Sturmian bounds for LiHe₂H₄¹⁰⁺ as a heptagon

Nuclei 1–7, of charges 1, 1, 1, 2, 3, 2, 1, are fixed in order around a regular heptagon of side 0.8 about the origin of the xy plane, with 1 on the x axis. An electron in ℝ³, at distances r₁, …, r₇ from them, has H = −½Δ − 1/r₁ − 1/r₂ − 1/r₃ − 2/r₄ − 3/r₅ − 2/r₆ − 1/r₇ in atomic units. We enclose its ground energy E.

Bounds are rounded outwards (lower ones down, upper ones up), and the ratios Mv/v up for E's lower bound and down for its upper one. Gaps and percentages of −E come from the printed bounds.

The point group C₂v makes the sites within {1,2}, {3,7} and {4,6} equivalent. The table gives the distances Rᵢⱼ, the potential of the other charges Zⱼ, and ⟨H⟩ (rounded up) in each nucleus's own 1s orbital. Distances, overlaps and matrices are shown rounded, but used unrounded.
site | to 1 | to 2 | to 3 | to 4 | to 5 | to 6 | to 7 | Σ Zⱼ/Rᵢⱼ | 1s energy
1 | 0 | 0.8 | 1.44 | 1.80 | 1.80 | 1.44 | 0.8 | 7.36 | −6.45
3 | 1.44 | 0.8 | 0 | 0.8 | 1.44 | 1.80 | 1.80 | 8.19 | −6.82
4 | 1.80 | 1.44 | 0.8 | 0 | 0.8 | 1.44 | 1.80 | 8.19 | −9.63
5 | 1.80 | 1.80 | 1.44 | 0.8 | 0 | 0.8 | 1.44 | 7.50 | −11.8
Site 5 gives E ≤ −11.8, and merging all 11 units of charge gives E ≥ −60.5.

In the inner product of −½Δ + k²/2, k/rᵢ = Σₙ Pᵢₙ/n, where Pᵢₙ projects on the n² Sturmians of shell n about site i (hydrogen orbitals, all with exponent k). So H ≥ −k²/2 exactly when K = Σ ZᵢPᵢₙ/n is at most k (Birman–Schwinger). Past shell N, replacing 1/n by 1/(N+1) raises K and gives a lower bound on E, while replacing it by 0 gives an upper bound. As Σₙ Pᵢₙ = 1, either leaves a finite matrix.

For N = 1, K ≤ 5.5 + ½Σ ZᵢPᵢ₁, and that sum's nonzero eigenvalues are those of Mᵢⱼ = S(Rᵢⱼ)Zⱼ, with the overlap S(R) = (1+kR)e^(−kR). For a positive v, the top one lies between the least and greatest (Mv)ᵢ/vᵢ (Collatz–Wielandt). At k = 7.1, S(0.8) = 0.023 and the rest are under 0.0005. Here are M, with its columns summed over equivalent sites, and a v:
M | 1,2 | 3,7 | 4,6 | 5 | v | Mv/v
1 | 1.023 | 0.023 | 0.001 | <0.001 | 1 | 1.048
3 | 0.023 | 1.000 | 0.046 | 0.001 | 1 | 1.071
4 | <0.001 | 0.023 | 2.001 | 0.068 | 1 | 2.093
5 | <0.001 | 0.001 | 0.091 | 3 | 1 | 3.093
So K ≤ 5.5 + 3.093/2 ≤ 7.1, and E ≥ −25.205.
For the upper bound, K ≥ Σ ZᵢPᵢ₁. At k = 3.45, S(0.8) = 0.238, S(1.44) = 0.041 and S(1.80) = 0.015. Here are M, with its columns summed over equivalent sites, and a v:
M | 1,2 | 3,7 | 4,6 | 5 | v | Mv/v
1 | 1.238 | 0.279 | 0.112 | 0.044 | 0 | –
3 | 0.279 | 1.015 | 0.505 | 0.124 | 0 | –
4 | 0.056 | 0.253 | 2.083 | 0.714 | 1 | 3.510
5 | 0.029 | 0.083 | 0.952 | 3 | 2 | 3.475
So K reaches 3.475 ≥ 3.45, and E ≤ −5.95125.

More shells, with k tuned, give these bounds in interval arithmetic. Only functions invariant under C₂v are needed, as the ground state is positive.
N | functions | tail 11/(N+1) | lower | upper | gap/(−E) | time
1 | 4 | 11/2 | −24.6 | −6.1 | 151% | 20 ms
2 | 15 | 11/3 | −16.5 | −8.1 | 68% | 10 ms
3 | 37 | 11/4 | −13.9 | −9.8 | 33% | 20 ms
4 | 73 | 11/5 | −13.0 | −10.9 | 17% | 20 ms
6 | 202 | 11/7 | −12.49 | −11.96 | 4.3% | 50 ms
8 | 430 | 11/9 | −12.38 | −12.16 | 1.8% | 0.1 s
12 | 1295 | 11/13 | −12.326 | −12.254 | 0.59% | 1.5 s
14 | 1988 | 11/15 | −12.317 | −12.269 | 0.39% | 3.6 s
From N = 8 to 14 the gap falls like N^−2.7. The upper bound passes site 5's −11.8 by N = 6. An uncertified Ritz calculation in 364 Gaussians gives −12.299.

A cut only misprices the weight beyond it. Here, uncertified, are the N = 14 trial state's weights ⟨Pᵢₙ⟩ in percent, the Gaussians' ⟨1/rᵢ⟩ = −∂E/∂Zᵢ, and the same derivative of the N = 2 lower bound.
site | n=1 | 2 | 3 | 4 | 5 | 6 | 7 | n>7 | ⟨1/rᵢ⟩ | at N=2
1 | 0.1 | 0.7 | 4.1 | 14.4 | 26.9 | 24.2 | 10.3 | 19.3 | 0.607 | 1.78
3 | 0.6 | 3.9 | 14.3 | 26.7 | 25.8 | 12.3 | 4.9 | 11.5 | 0.769 | 1.78
4 | 11.4 | 24.7 | 33.6 | 18.7 | 4.9 | 2.2 | 1.1 | 3.4 | 1.39 | 1.95
5 | 68.9 | 23.2 | 5.8 | 1.4 | 0.3 | 0.1 | 0.1 | 0.2 | 2.82 | 5.24
So ⟨−½Δ⟩ ≈ −12.30 + 2×0.607 + 2×0.769 + 4×1.39 + 3×2.82 ≈ 4.5. Cutting only some sites from 8 shells to 2 drops the lower bound from −12.38 to −13.58 for {1,2} (9.8% of −E), −13.31 for {3,7} (7.6%), −13.13 for {4,6} (6.1%) and −12.42 for {5} (0.33%).

Changing the charge of {1,2}, at N = 8:
charge | E
0.25 | [−11.46, −11.30]
0.5 | [−11.77, −11.58]
0.75 | [−12.07, −11.87]
1 | [−12.38, −12.16]
1.25 | [−12.70, −12.45]
1.5 | [−13.01, −12.75]
E is concave in it, with slope −2⟨1/r₁⟩. So the chords from 1 to 0.25 and 1.5 prove 0.46 ≤ ⟨1/r₁⟩ ≤ 0.850.